Relaxation rate of a birth–death process with division

A count n = 0, 1, 2, … rises by one at rate b(n) = 12 + 3n (inflow + division) and falls by one at rate d(n) = 8n/(n + 6) + 0.5n(n + 6) (Michaelis–Menten removal + recombination with an excess partner). Bound the generator's gap Δ, with no cut-off on n.

Bounds are rounded outwards (lower ones down, upper ones up), and the constant B in Hardy's inequality is rounded up. Percentages come from the printed bounds.

For any observable f, the differences f(n+1) − f(n) decay under a tridiagonal matrix whose row n is −d(n), a(n) = b(n) + d(n+1), −b(n+1). Constants drop out, so its lowest level is Δ. A positive trial vector with successive ratios v(n) gives Chen's Barta-type bound Δ ≥ inf κ(n), κ = a(n) − d(n)/v(n−1) − b(n+1)v(n).
With v = 1, κ = (2n³ + 27n² + 97n + 138)/[2(n + 6)(n + 7)], and runs 23/14, 33/14, 19/6, 121/30, 4.94, 129/22, …. Its least value is at n = 0, so Δ ≥ 23/14.

From π(n+1)/π(n) = b(n)/d(n+1), the equilibrium π runs 0.043, 0.111, 0.167, 0.186, 0.168, 0.130, 0.088, 0.053, 0.029, 0.014, 0.0066, 0.0028, …, with median 3. Hardy's inequality gives Δ ≥ 1/(4B), where B is the largest product of a tail's probability and the resistance Σ1/(πb) between it and the median. From the unrounded π, the largest on each side are 0.154 × 0.931 for n ≤ 1 and 0.324 × 0.504 for n ≥ 5. So Δ ≥ 1/(4 × 0.164) ≥ 1.52.

To force κ ≥ x, take p(n) = b(n+1)v(n) from the pivots p(n) = a(n) − x − b(n)d(n)/p(n−1):
n | b | d | a | p at x = 4.5, rounded down | at 4.6, up
0 | 12 | 0 | 233/14 | 12.14 | 12.05
1 | 15 | 65/14 | 25 | 14.76 | 14.63
2 | 18 | 10 | 205/6 | 17.47 | 17.27
3 | 21 | 97/6 | 44.2 | 20.26 | 19.95
4 | 24 | 23.2 | 1213/22 | 23.15 | 22.63
5 | 27 | 685/22 | 67 | 26.18 | 25.26
6 | 30 | 40 | 2075/26 | 29.47 | 27.71
7 | 33 | 1295/26 | 655/7 | 33.29 | 29.66
8 | 36 | 424/7 | 108.3 | 38.29 | 30.19
9 | 39 | 72.3 | 124 | 45.85 | 26.01
10 | 42 | 85 | 4783/34 | – | −1.178
As p(9) ≥ b(10), continue with v = 1. Then κ(10 + j) − 4.5 ≥ (j³ + 39j² + 470j + 1680)/[(j + 16)(j + 17)] ≥ 0, so Δ ≥ 4.5. The pivot −1.178 shows that a finite block has a level at or below 4.6, so Δ ≤ 4.6.

The same two tests, with x optimized:
pivots kept | tail v | Δ ≥ | Δ ≤ | width over the best upper bound | seconds
3 | 1 | 2.73 | 8.90 | 136% | 0.1
5 | 1 | 3.69 | 6.31 | 58% | 0.1
8 | 1 | 4.41 | 4.91 | 11% | 0.1
10 | 1 | 4.528 | 4.641 | 2.5% | 0.1
13 | 1 | 4.5521 | 4.5594 | 0.16% | 0.1
15 | 1 | 4.55315 | 4.55399 | 0.018% | 0.1
18 | 1 | 4.55326 | 4.55330 | <0.001% | 0.1

So 4.55326 ≤ Δ ≤ 4.55330, a width of under 0.001% of the upper bound. Hardy reaches 33% of that bound, and v = 1 reaches 36%. The test function n has ⟨b⟩/Var n ≈ 23.1/4.73, about 1.07 times that bound (uncertified).